A strict-correlation bound on the ground state of four electrons hopping on 10 sites of a simple cubic lattice

A finite lattice model has four spin-½ electrons, at most two per site. The sites are A (0,1,0), B (1,1,0), C (0,1,1), D (1,1,1), E (1,2,1), F (1,0,2), G (2,0,2), H (1,1,2), J (1,2,2), K (1,2,3). The Coulomb pair energy 60/r is rounded to w = 60, 42, 35, 30, 27, 24, 20, 19, 18 at squared distances r² = 1, 2, 3, 4, 5, 6, 9, 10, 11. A pair on one site has w = 90. A neutralizing background, −(2/5)Σ_j w_ij, gives the rounded site energies v = A −160, B −168, C −182, D −207, E −181, F −169, G −148, H −198, J −182, K −144. With n_i counting the particles on site i, the Hamiltonian is Ĥ = T + Σ v_i n_i + W, where W is the total repulsion and T hops with amplitude −t = −20 along the bonds AB, AC, BD, CD, DE, DH, EJ, FG, FH, HJ, JK. E₀ is its lowest eigenvalue.

Bounds are rounded outwards (lower ones down, upper ones up). Gaps come from the printed numbers.

The pair energies are
   A  B  C  D  E  F  G  H  J  K
A 90 60 60 42 35 24 20 27 24 18
B    90 42 60 42 27 24 30 27 19
C       90 60 42 35 24 42 35 24
D          90 60 42 35 60 42 27
E             90 27 24 42 60 30
F                90 60 60 30 27
G                   90 42 27 24
H                      90 60 42
J                         90 60
K                            90

Upper bounds. Without hopping, the best configuration (list of occupied sites) is ADFJ, with repulsion 42 + 24 + 24 + 42 + 42 + 30 = 204 and site energy −718, so E₀ ≤ −514. A trial vector from diagonalizing 2025 states of least |S_z| gives E₀ ≤ −638.21, with ⟨n⟩ = A 0.44, B 0.41, C 0.40, D 0.62, E 0.22, F 0.49, G 0.23, H 0.42, J 0.60, K 0.17. Gaps are relative to the 124.21 that hopping gains.

Lower bounds. For any potential u, Ĥ = (T + Σ (v_i + u_i) n_i) + (W − Σ u_i n_i). The first part describes free fermions, and is at least the sum of its lowest filled levels, which are rounded down here. The second is classical, and is at least its minimum over the 615 configurations.
1. Take u = 0. The filled levels sum to −2·243.64 − 2·212.70 = −912.68. The classical minimum is 151, at AEGK. So E₀ ≥ −761.68 (gap 99.40%).
2. Take u = −v, which leaves bare hopping. The filled levels sum to −2·51.25 − 2·33.54 = −169.58. The classical minimum is 204 − 718 = −514, at ADFJ. So E₀ ≥ −683.58 (gap 37%).
3. Take the mean field of the trial occupations, Σ_{j≠i} w_ij ⟨n_j⟩ + 45⟨n_i⟩, rounded and shifted: u = (18, 30, 44, 63, 45, 22, 4, 60, 29, 0). The filled levels sum to −2·193.86 − 2·176.84 = −741.40. The classical minimum is 240 − 179 = 61, at BCEH. So E₀ ≥ −680.40 (gap 34%).
4. Maximize over u, which is Kohn–Sham theory with the strictly correlated functional, and round: u = (16, 29.5, 43.5, 71, 41, 18.5, 4.5, 64.5, 37, 0). The filled levels sum to −2·190.47 − 2·175.61 = −732.16. The classical minimum is 204 − 142.5 = 61.5, at ADFJ (tied with ADGJ, BCEH, BCHJ and BCHK). So E₀ ≥ −670.66 (gap 26%).

Before u is rounded, mixtures of the free ground states and of the classical minima share one density, A 0.56, B 0.44, C 0.44, D 0.56, E 0.26, F 0.42, G 0.14, H 0.44, J 0.58, K 0.16 (uncertified). The determinant of the filled levels is itself a trial state, with energy at most −625.6. The gap of 32.45 has two sources: the trial vector lies 7.74 above step 4's sum of levels and 24.71 above its classical minimum. Eight of the vector's likeliest configurations are
configuration | repulsion W | Σu | W − Σu above its minimum | probability
ADFJ | 42 + 24 + 24 + 42 + 42 + 30 = 204 | 142.5 | 0 | 0.054
BDFJ | 60 + 27 + 27 + 42 + 42 + 30 = 228 | 156 | 10.5 | 0.037
CDFJ | 60 + 35 + 35 + 42 + 42 + 30 = 244 | 170 | 12.5 | 0.035
BCFJ | 42 + 27 + 27 + 35 + 35 + 30 = 196 | 128.5 | 6 | 0.029
ADHJ | 42 + 27 + 24 + 60 + 42 + 60 = 255 | 188.5 | 5 | 0.024
ADGJ | 42 + 20 + 24 + 35 + 42 + 27 = 190 | 128.5 | 0 | 0.023
BCHJ | 42 + 30 + 27 + 42 + 35 + 60 = 236 | 174.5 | 0 | 0.020
CDGJ | 60 + 24 + 35 + 35 + 42 + 27 = 223 | 156 | 5.5 | 0.018

Changing the hopping, with u optimized anew and each gap relative to that hopping's gain:
t | E₀ ≥, with u = 0 | E₀ ≥, best u | E₀ ≤ | gap
1 | −659.5 | −516.96 | −514.59 | 402%
3 | −662.6 | −530.50 | −519.38 | 207%
10 | −692.8 | −587.09 | −561.39 | 54%
20 | −761.7 | −670.66 | −638.21 | 26%
30 | −840.1 | −754.66 | −719.33 | 17%
100 | −1423.9 | −1345.70 | −1306.71 | 4.9%